The order of levels in a quartic-plus-sextic potential in three dimensions

(a) A particle in three dimensions has H = −∇² + V with V = 2r⁶ + r⁴/4 (ħ²/2m = 1). Let E(n, ℓ) be the level with n radial nodes and angular momentum ℓ ≥ 0. Place E(1, 0) among the nodeless levels E(0, ℓ).
(b) As in (a), with V = 2r⁶ + 9r⁴.

Bounds are rounded outwards (lower ones down, upper ones up). Percentages come from the rounded numbers as printed.

(a) Sector ℓ = 0. Here ∇²ψ = ψ″ + 2ψ′/r, with weight r². The harmonic potential V₀ = 9r² has levels eₙ = 3(4n + 3). Since
  V − V₀ + 7 = 2r⁶ + r⁴/4 − 9r² + 7 = (r² − 6/5)²(2r² + 83/20) + (9/10)(r² − 16/15)² ≥ 0
min–max gives E(1, 0) ≥ 21 − 7 = 14.

Take φ = e^(−7r²/4) and the orthogonal χ = (r² − 3/7)φ. Matrix elements are taken as (g, Hh) = ∫(g′h′ + Vgh). Averaging over the normalized φ², ⟨rⁿ⁺²⟩/⟨rⁿ⟩ = (n + 3)/7, so ⟨r²⟩ = 3/7, ⟨r⁴⟩ = 15/49, ⟨r⁶⟩ = 15/49, ⟨r⁸⟩ = 135/343 and ⟨r¹⁰⟩ = 1485/2401. Then
  (φ, Hφ) = ⟨2r⁶ + r⁴/4 + 49r²/4⟩ = 30/49 + 15/196 + 21/4 = 291/49
  (φ, Hχ) = ⟨2r⁸ − 17r⁶/28 + 85r⁴/7 − 49r²/4⟩ = 270/343 − 255/1372 + 1275/343 − 21/4 = −639/686
  (χ, Hχ) = ⟨2r¹⁰ − 41r⁸/28 + 2431r⁶/196 − 4793r⁴/196 + 49r²/4⟩ = 2970/2401 − 5535/9604 + 36465/9604 − 71895/9604 + 21/4 = 762/343
  ‖χ‖² = ⟨r⁴ − 6r²/7 + 9/49⟩ = 15/49 − 18/49 + 9/49 = 6/49
The Ritz values solve (E − 291/49)(E − 127/7) = 136107/19208, so E(0, 0) ≤ 590/49 − √((299/49)² + 136107/19208) < 5.39 and E(1, 0) ≤ 590/49 + √((299/49)² + 136107/19208) < 18.70.

Sector ℓ = 1, where ψ = rf(r) times a harmonic and the weight is r⁴. The state f = e^(−ar²/2) has ⟨rⁿ⁺²⟩/⟨rⁿ⟩ = (n + 5)/(2a), and kinetic energy 5a/2. So ⟨H⟩ = 5a/2 + 315/(4a³) + 35/(16a²), which has a minimum near a = 3.16, and a = 3 gives E(0, 1) ≤ 15/2 + 35/12 + 35/144 = 1535/144 < 10.66.

Sector ℓ = 3, where ψ = r³f(r) times a harmonic and the weight is r⁸. Here H ≥ inf U with U = V + div W − W² and div W = W′ + 8W/r. For W = 3r,
  div W = 27 and W² = 9r²
  U = 2r⁶ + r⁴/4 − 9r² + 27
  U − 20 = 2r⁶ + r⁴/4 − 9r² + 7 = (r² − 6/5)²(2r² + 83/20) + (9/10)(r² − 16/15)² ≥ 0
so E(0, 3) ≥ 20.

So E(0, 1) < E(1, 0) < E(0, 3), with 14.00 ≤ E(1, 0) ≤ 18.70, a width of 37% of its numerical height above E(0, 0). These bounds don't place E(0, 2). Numerically (uncertified), E(1, 0) ≈ 18.085, E(0, 0) ≈ 5.295, E(0, 1) ≈ 10.299, E(0, 2) ≈ 16.212 and E(0, 3) ≈ 22.910.

(b) Sector ℓ = 0. Here ∇²ψ = ψ″ + 2ψ′/r, with weight r². Let ξ = P exp(−∫W dr) have one node. States that vanish at ξ's node form a subspace of codimension one, on which Barta's argument works on each side, so E(1, 0) ≥ inf U with U = Hξ/ξ = V + div W − W² + (2WP′ − ∇²P)/P and div W = W′ + 2W/r. W is chosen to cancel the pole, and primes mean d/dr. Take P = r² − 1/3 and W = 9r/2. Then
  2WP′ − ∇²P = 18r² − 6 = 18(r² − 1/3)
  V + div W − W² = 2r⁶ + 9r⁴ − 81r²/4 + 27/2
  U = 2r⁶ + 9r⁴ − 81r²/4 + 63/2
  U − 22 = 2r⁶ + 9r⁴ − 81r²/4 + 19/2 = (r² − 7/8)²(2r² + 197/16) + (3/16)(r² − 5/8)² ≥ 0
so E(1, 0) ≥ 22.

Take φ = e^(−5r²/2) and the orthogonal χ = (r² − 3/10)φ. Averaging over the normalized φ², ⟨rⁿ⁺²⟩/⟨rⁿ⟩ = (n + 3)/10, so ⟨r²⟩ = 3/10, ⟨r⁴⟩ = 3/20, ⟨r⁶⟩ = 21/200, ⟨r⁸⟩ = 189/2000 and ⟨r¹⁰⟩ = 2079/20000. Then
  (φ, Hφ) = ⟨2r⁶ + 9r⁴ + 25r²⟩ = 21/100 + 27/20 + 15/2 = 453/50
  (φ, Hχ) = ⟨2r⁸ + 42r⁶/5 + 223r⁴/10 − 35r²/2⟩ = 189/1000 + 441/500 + 669/200 − 21/4 = −417/500
  (χ, Hχ) = ⟨2r¹⁰ + 39r⁸/5 + 989r⁶/50 − 3419r⁴/100 + 49r²/4⟩ = 2079/10000 + 7371/10000 + 20769/10000 − 10257/2000 + 147/40 = 3921/2500
  ‖χ‖² = ⟨r⁴ − 3r²/5 + 9/100⟩ = 3/20 − 9/50 + 9/100 = 3/50
The Ritz values solve (E − 453/50)(E − 1307/50) = 57963/5000, so E(0, 0) ≤ 88/5 − √((427/50)² + 57963/5000) < 8.41 and E(1, 0) ≤ 88/5 + √((427/50)² + 57963/5000) < 26.80.

Sector ℓ = 1, where ψ = rf(r) times a harmonic and the weight is r⁴. The state f = e^(−ar²/2) has ⟨rⁿ⁺²⟩/⟨rⁿ⟩ = (n + 5)/(2a), and kinetic energy 5a/2. So ⟨H⟩ = 5a/2 + 315/(4a³) + 315/(4a²), which has a minimum near a = 4.39, and a = 4 gives E(0, 1) ≤ 10 + 315/256 + 315/64 = 4135/256 < 16.16.

Sector ℓ = 3, where ψ = r³f(r) times a harmonic and the weight is r⁸. Here H ≥ inf U with U = V + div W − W² and div W = W′ + 8W/r. For W = 5r,
  div W = 45 and W² = 25r²
  U = 2r⁶ + 9r⁴ − 25r² + 45
  U − 247/8 = 2r⁶ + 9r⁴ − 25r² + 113/8 = (r² − 1)²(2r² + 11) + 2(r² − 5/4)² ≥ 0
so E(0, 3) ≥ 247/8 > 30.87.

So E(0, 1) < E(1, 0) < E(0, 3), with 22.00 ≤ E(1, 0) ≤ 26.80, a width of 27% of its numerical height above E(0, 0). These bounds don't place E(0, 2). Numerically (uncertified), E(1, 0) ≈ 26.292, E(0, 0) ≈ 8.362, E(0, 1) ≈ 15.778, E(0, 2) ≈ 24.250 and E(0, 3) ≈ 33.609.